Laser alignment of 2-methyl-1,2,3-triazole at 50 GW/cm²

Treat 2-methyl-1,2,3-triazole (SMILES Cn1nccn1) as a rigid rotor with polarizabilities 10.76, 8.37 and 5.69 Å³ along its principal axes of inertia a, b and c (B3LYP/def2-SVPD), in a linearly polarized, nonresonant laser. With no angular momentum about the polarization, a state is a function of the polarization's direction n = (x, y, z) in that frame. In GHz, with L = −i n×∇ on the unit sphere, rounded rotational constants, a coupling of 0.3163 per Å³·GW/cm² and an isotropic shift dropped,

H = 9.28 L_x² + 3.89 L_y² + 2.79 L_z² − 80.2x² − 42.4y².

Ignoring nuclear spin, bound the ground level E, the distance δ to the lowest level that is odd under n → −n, and the alignment ⟨x²⟩. All claims are about this model, not about experiment.

Bounds, including derived ones, are rounded outwards (lower ones down, upper ones up). Percentages come from the printed numbers.

Write X = x², Y = y² and Z = z², so that X + Y + Z = 1. Since ‖(iL_x − w·yz)ψ‖² ≥ 0, L_x² ≥ w(Z − Y) − w²YZ for any real w, and cyclically for the other axes. The choices w = (−0.75, 3.85, −3.185) give

9.28 L_x² ≥ −6.96(Z − Y) − 5.22YZ,
3.89 L_y² ≥ 14.9765(X − Z) − 57.659525ZX,
2.79 L_z² ≥ −8.88615(Y − X) − 28.30238775XY,

so H ≥ U ≈ −56.337X − 44.326Y − 21.937Z − 5.22YZ − 57.66ZX − 28.302XY. A quadratic on a triangle is lowest at a corner, or at a stationary point of an edge or of the inside. The corners give −56.337, −44.326 and −21.937, and the stationary points −58.683 at (0.798, 0, 0.202), −58.682 at (0.712, 0.288, 0) and −58.683 at (0.772, 0.088, 0.14). Hence E ≥ −58.69, where the potential alone gives −80.2.

The table shows what each square is worth, with the other w's optimized again. If the w's add to zero, U is the local energy of the exponential of a quadratic form, as in Barta's method. Slack is the distance to the best upper bound below, −56.06637541, relative to the zero-point energy 24.1.

choice | bound | slack
all three free | −58.69 | 11%
sum zero: (−0.706, 3.86, −3.154) | −58.70 | 11%
without 9.28 L_x² | −59.04 | 12%
without 3.89 L_y² | −67.7 | 48%
without 2.79 L_z² | −63.20 | 30%

Here the third free parameter gains almost nothing over Barta's form.

From above, |x|³ has ⟨x²⟩ = 7/9 and energy 6.68·9/5 − 80.2·7/9 − 42.4/9, so E ≤ −55.06, too high by 4.2% of the zero-point energy. To converge, keep the spherical harmonics of one parity up to degree J (Ritz's upper bound), and among the rest replace the potential by −80.2. That lowers H and leaves only degree J + 2 coupled, while higher degrees lie above 2.79(J + 4)(J + 5) − 80.2.

J (even, odd) | E | odd level | δ | time
0, 1 | [−72, −40] | [−62, −49] | [−22, 23] | 10 ms
2, 3 | [−57.0, −54.7] | [−55.81, −55.45] | [−1.2, 1.6] | 10 ms
4, 5 | [−56.075, −56.036] | [−55.7070, −55.7032] | [0.329, 0.372] | 20 ms
6, 7 | [−56.06641, −56.06617] | [−55.706326, −55.706311] | [0.35984, 0.36010] | 20 ms
8, 9 | [−56.06637603, −56.06637541] | [−55.706323885, −55.706323856] | [0.360051, 0.360053] | 20 ms

This passes the three squares at J = 2. Without the laser δ would be 6.68, so it is now 0.054 of that. E is concave in the coefficient 80.2 of −x², with slope −⟨x²⟩. It is at least −55.4734 at 79.4 and −56.6614 at 81, and at most −56.0663 midway. So (−55.4734 + 56.0663)/0.8 ≤ ⟨x²⟩ ≤ (−56.0663 + 56.6614)/0.8, and the a axis of 2-methyl-1,2,3-triazole has 0.7411 ≤ ⟨x²⟩ ≤ 0.7439. The last Ritz state has means (0.743, 0.141, 0.117) for (X, Y, Z), uncertified.

Gaps and ratios use the printed bounds unless stated. Intermediate decimals and uncertified values are each rounded from full precision.